How strongly can electrons and light ions of charge 2 bind?

Electrons of charge −1 and mass 1 neutralize ions of charge 2 and principal masses 1, 1 and 3, in three dimensions, with Coulomb forces, in Hartree units. Both are fermions, whose numbers of flavours (spins and valleys, electrons first) are (6, 2), (8, 8), (12, 2), (12, 4) or (12, 8). We bound e, the least energy per ion over all numbers of particles.

The ratios of lower to upper bounds come from the printed numbers, and are rounded up.

Freeze one species, and let the other, with ν flavours and density ρ, move among them. By the Lieb–Thirring inequality its kinetic energy is at least K∫ρ^(5/3), with K = 0.3(6π²/(1.456ν))^(2/3)/m, where the geometric mean mass m is 1 for electrons and 1.443 for ions. Each step is rounded to the safe side.

Baxter's inequality bounds the whole Coulomb energy by −pΣ1/Dᵢ, Dᵢ being a moving particle's distance to the nearest frozen one, and p = 5 for electrons or 8 for ions. Add and subtract μ for each moving particle. Minimizing over ρ, the well (p/r − μ)₊ around each frozen particle costs at most w/√μ, with w = (π²/2)(0.6/K)^(3/2)p³. So e ≥ −2μ − w/√μ for electrons, and −μ − 2w/√μ for ions.

Flavours | (6, 2) | (8, 8) | (12, 2) | (12, 4) | (12, 8)
electrons move: K | 1.074 | 0.8869 | 0.6769 | 0.6769 | 0.6769
w | 257.6 | 343.3 | 514.8 | 514.8 | 514.8
best μ | 16.1 | 19.5 | 25.5 | 25.5 | 25.5
e ≥ | −96.4 | −117 | −153 | −153 | −153
ions move: K | 1.548 | 0.6146 | 1.548 | 0.9757 | 0.6146
w | 609.7 | 2438 | 609.7 | 1219 | 2438
best μ | 71.9 | 181 | 71.9 | 114 | 181
e ≥ | −216 | −544 | −216 | −343 | −544

Thomas–Fermi theory keeps the screening. By Teller's theorem its molecules lie above their separate atoms. For an atom of charge z, any screened potential zχ(br)/r with χ(0) = 1 gives E ≥ −1.6π(0.6/K)^(3/2)z^(5/2)I/√b − z²bJ/2, with I = ∫χ^(5/2)dy/√y and J = ∫χ′²dy. The best b turns that into −cz^(7/3)/K.

χ(y) | I, a Beta function | J | c ≤
(1 − y), cut at 1 | B(1/2, 7/2) = 0.9817 | 1 | 2.609
(1 − y)⁸, cut at 1 | B(1/2, 21) = 0.3891 | 64/15 | 2.283
(1 + y)^(−2) | B(1/2, 9/2) = 0.8590 | 4/5 | 2.216
(1 + y)^(−5) | B(1/2, 12) = 0.5170 | 25/11 | 2.237

By the Lieb–Oxford inequality, exchange and correlation gain at most 1.64∫ρ^(4/3). A share x of the kinetic energy caps that at 1.64²/(4xK) for each moving particle (all for unit charge; moving ions have z = 1/2, and 16 times the energy). So e ≥ −a/(1 − x) − s/x, which at best is −(√a + √s)², with the atoms' a = 11.17/K and s = 1.3448/K for electrons, and 14.08/K and 10.7584/K for ions. Finally, split H = (T₁ + θV) + (T₂ + (1 − θ)V) to use both kinetic energies. Bounds −A and −B go with the coupling's square, so e ≥ −θ²A − (1 − θ)²B, or −AB/(A + B) at best.

Flavours | (6, 2) | (8, 8) | (12, 2) | (12, 4) | (12, 8)
electrons move: a | 10.41 | 12.60 | 16.51 | 16.51 | 16.51
s | 1.253 | 1.517 | 1.987 | 1.987 | 1.987
e ≥ | −18.9 | −22.9 | −30.0 | −30.0 | −30.0
ions move: a | 9.096 | 22.91 | 9.096 | 14.44 | 22.91
s | 6.950 | 17.51 | 6.950 | 11.03 | 17.51
e ≥ | −32.0 | −80.5 | −32.0 | −50.8 | −80.5
electrons' θ, by Teller | 0.63 | 0.78 | 0.52 | 0.63 | 0.73
e ≥, both, by Baxter | −66.7 | −96.3 | −89.6 | −106 | −120
e ≥, both, by Teller | −11.9 | −17.9 | −15.5 | −18.9 | −21.9

From above, distant atoms with two electrons in one spherical 1s orbital and the direction-averaged reduced mass 9/16 give e ≤ −1.601. Fermi seas at ion density n give tn^(2/3) − un^(1/3), or −u²/(4t) at best.

Flavours | (6, 2) | (8, 8) | (12, 2) | (12, 4) | (12, 8)
t, kinetic | 6.374 | 4.408 | 4.752 | 4.015 | 3.551
u, exchange | 4.168 | 2.985 | 3.902 | 3.308 | 2.837
e ≤, seas | −0.681 | −0.505 | −0.801 | −0.681 | −0.566
best lower/best upper | 7.44 | 11.2 | 9.69 | 11.9 | 13.7

So the matter is stable, and its binding is known to within a factor that runs from 7.44 to 13.7.